A moment hierarchy for spins 3/2 on a pair of 4-rings joined through a linking site

All 9 sites have spin s = 3/2. H = Σ J Sᵢ·Sⱼ over 10 bonds:
J = 2 on 1–2, 1–4, 2–3, 3–4, 5–6, 5–8, 6–7, 7–8
J = 1 on 1–9, 5–9
It has 262,144 states and 8 site symmetries. Enclose its ground-state energy E₀.

Bounds are rounded outwards (lower ones down, upper ones up). Gaps and percentages come from the printed bounds.

Luttinger–Tisza. As a matrix, J + diag(μ) ⪰ 0 for μ = 5 on {1,5}, 4 on {2,3,4,6,7,8} and 2 on {9}. Then H + ½Σ μSᵢ² is a sum of squares, and E₀ ≥ −½Σ μ s(s+1) = −½(2×5×3.75 + 6×4×3.75 + 2×3.75) ≥ −67.500. With s² instead, unentangled states have ⟨H⟩ ≥ −40.500.

Or split H into solvable pieces and their symmetry images, and add up the minima. S(A) sums the spins on the sites A:
  S₁·S(2,4,9) ≥ −(3/2)×(9/2 + 1) = −8.25; likewise S₅·S(6,8,9)
  S(1,3)·S(2,4) ≥ −3×(3 + 1) = −12; likewise S(5,7)·S(6,8)
  S₃·S(2,4) ≥ −(3/2)×(3 + 1) = −6; likewise S₇·S(6,8)
Pairs in several pieces get their full J: 2×1 = 2 on 1–2, 2–3 (and pairs equivalent by symmetry). So E₀ ≥ −2×8.25 − 2×12 − 2×6 = −52.5. Luttinger–Tisza's optimum would make S(1,3)·S(2,4) ≈ −15.0, below its minimum.

From above, couple spins of sizes a and b to c (a ⊗ b → c), step by step. In a coupled state Sᵢ acts as gᵢS(A) (projection theorem), with g = 1 at first. Joining A to B adds the energy K times the product S(A)·S(B), where K = Σ J gᵢgⱼ over the bonds between them:
  Align S(2,4) to 3: g = 1/2.
  Align S(5,7) to 3: g = 1/2.
  Align S(6,8) to 3: g = 1/2.
  S(2,4) with S₃, 3 ⊗ 3/2 → 3/2: product (3.75 − 12 − 3.75)/2 = −6, K = 2×2×(1/2) = 2, energy −12; g scales by (12 − 6)/3.75 = 8/5 and −3/5.
  S(2,3,4) with S₉, 3/2 ⊗ 3/2 → 3: product (12 − 3.75 − 3.75)/2 = 2.25, K = 0, energy 0; g scales by 1/2 and 1/2.
  S₁ with S(2,3,4,9), 3/2 ⊗ 3 → 3/2: product (3.75 − 3.75 − 12)/2 = −6, K = 2×2×(2/5) + 1×(1/2) = 2.1, energy −12.6; g scales by (3.75 − 6)/3.75 = −3/5 and 8/5.
  S(1,2,3,4,9) with S(6,8), 3/2 ⊗ 3 → 9/2: product (24.75 − 3.75 − 12)/2 = 4.5, K = 0, energy 0; g scales by (3.75 + 4.5)/24.75 = 1/3 and 2/3.
  S(1,2,3,4,6,8,9) with S(5,7), 9/2 ⊗ 3 → 3/2: product (3.75 − 24.75 − 12)/2 = −16.5, K = 4×2×(1/3)×(1/2) + 1×(4/15)×(1/2) = 22/15, energy −24.2.
So E₀ ≤ −12 − 12.6 − 24.2 = −48.8, with S = 3/2.

Matrix-product states of spin 3/2 keeping 10 and 27 multiplets (0.6 s) certify E₀ ≤ −50.840 and −50.848. From below, minimize ⟨H⟩ over moments that obey ⟨O†O⟩ ≥ 0 for O in a growing span of operators, and two commutator conditions that any ground state meets. Quadratics are Sᵢ·Sⱼ, Sᵢ×Sⱼ and the symmetric traceless tensors SᵢᵃSⱼᵇ (also with i = j). Gaps are relative to the best trial energy, −50.848:
  the identity and the 9 spins, which is Luttinger–Tisza with the best μ (13 moments, <0.1 s): E₀ ≥ −67.500, gap 33%
  + quadratics on the 10 bonds (68 moments, <0.1 s): E₀ ≥ −51.558, gap 1.4%
  + quadratics on 19 pairs within distance 2 (131 moments, <0.1 s): E₀ ≥ −51.056, gap 0.41%
  + quadratics on all 36 pairs (181 moments, 0.2 s): E₀ ≥ −50.965, gap 0.23%
  + ⟨[H, Sᵢ·Sⱼ×Sₖ]⟩ = 0 (181 moments, 0.1 s): E₀ ≥ −50.944, gap 0.19%
  + ⟨[O†, [H, O]]⟩ ≥ 0 (181 moments, 0.4 s): E₀ ≥ −50.929, gap 0.16%
  + Sᵢ(Sⱼ·Sₖ) and Sᵢ·Sⱼ×Sₖ on connected sites (419 moments, 0.5 s): E₀ ≥ −50.859, gap 0.022%
So −5.6510 ≤ E₀/9 ≤ −5.6497. Entanglement gains at least −40.5 + 50.848 = 10.348, and the enclosure's width, 0.011, is 0.11% of that.

The quadratics gain 16.535 in reaching −50.965. That bound falls to −52.072 (7% of the gain lost) without Sᵢ·Sⱼ, falls to −59.974 (54% of the gain lost) without Sᵢ×Sⱼ and barely changes without the tensors.

Uncertified mean ⟨Sᵢ·Sⱼ⟩ in the last relaxation (trial state in brackets), for 29 of the 36 pairs:
  distance 1: −2.84 (−2.84) on 4 pairs like 1–2, −2.19 (−2.19) on 2 pairs like 1–9, −2.97 (−2.97) on 4 pairs like 2–3
  distance 2: 2.21 (2.21) on 2 pairs like 1–3, 1.19 (1.19) on 1–5, 2.25 (2.25) on 2 pairs like 2–4, 1.78 (1.78) on 4 pairs like 2–9
  distance 3: −1.10 (−1.10) on 4 pairs like 1–6
  distance 4: 1.01 (1.02) on 2 pairs like 1–7
  distance 5: −0.95 (−0.96) on 4 pairs like 2–7
The pieces' gap of 3.2% arises as the trial state's unrounded correlations give S₁·S(2,4,9) ≈ −7.88 against −8.25, S(1,3)·S(2,4) ≈ −11.61 against −12 and S₃·S(2,4) ≈ −5.93 against −6.

With ⟨H⟩ at most the trial energy, quadratics and commutators certify that in any ground state ⟨Sᵢ·Sⱼ⟩, averaged over the 2 pairs like 1–9, is in [−2.31, −2.08], out of [−3.75, 2.25]. Likewise 3.4 ≤ S(S+1) ≤ 4.1, so the total spin is 3/2. As no loop is frustrated, Lieb–Mattis agrees.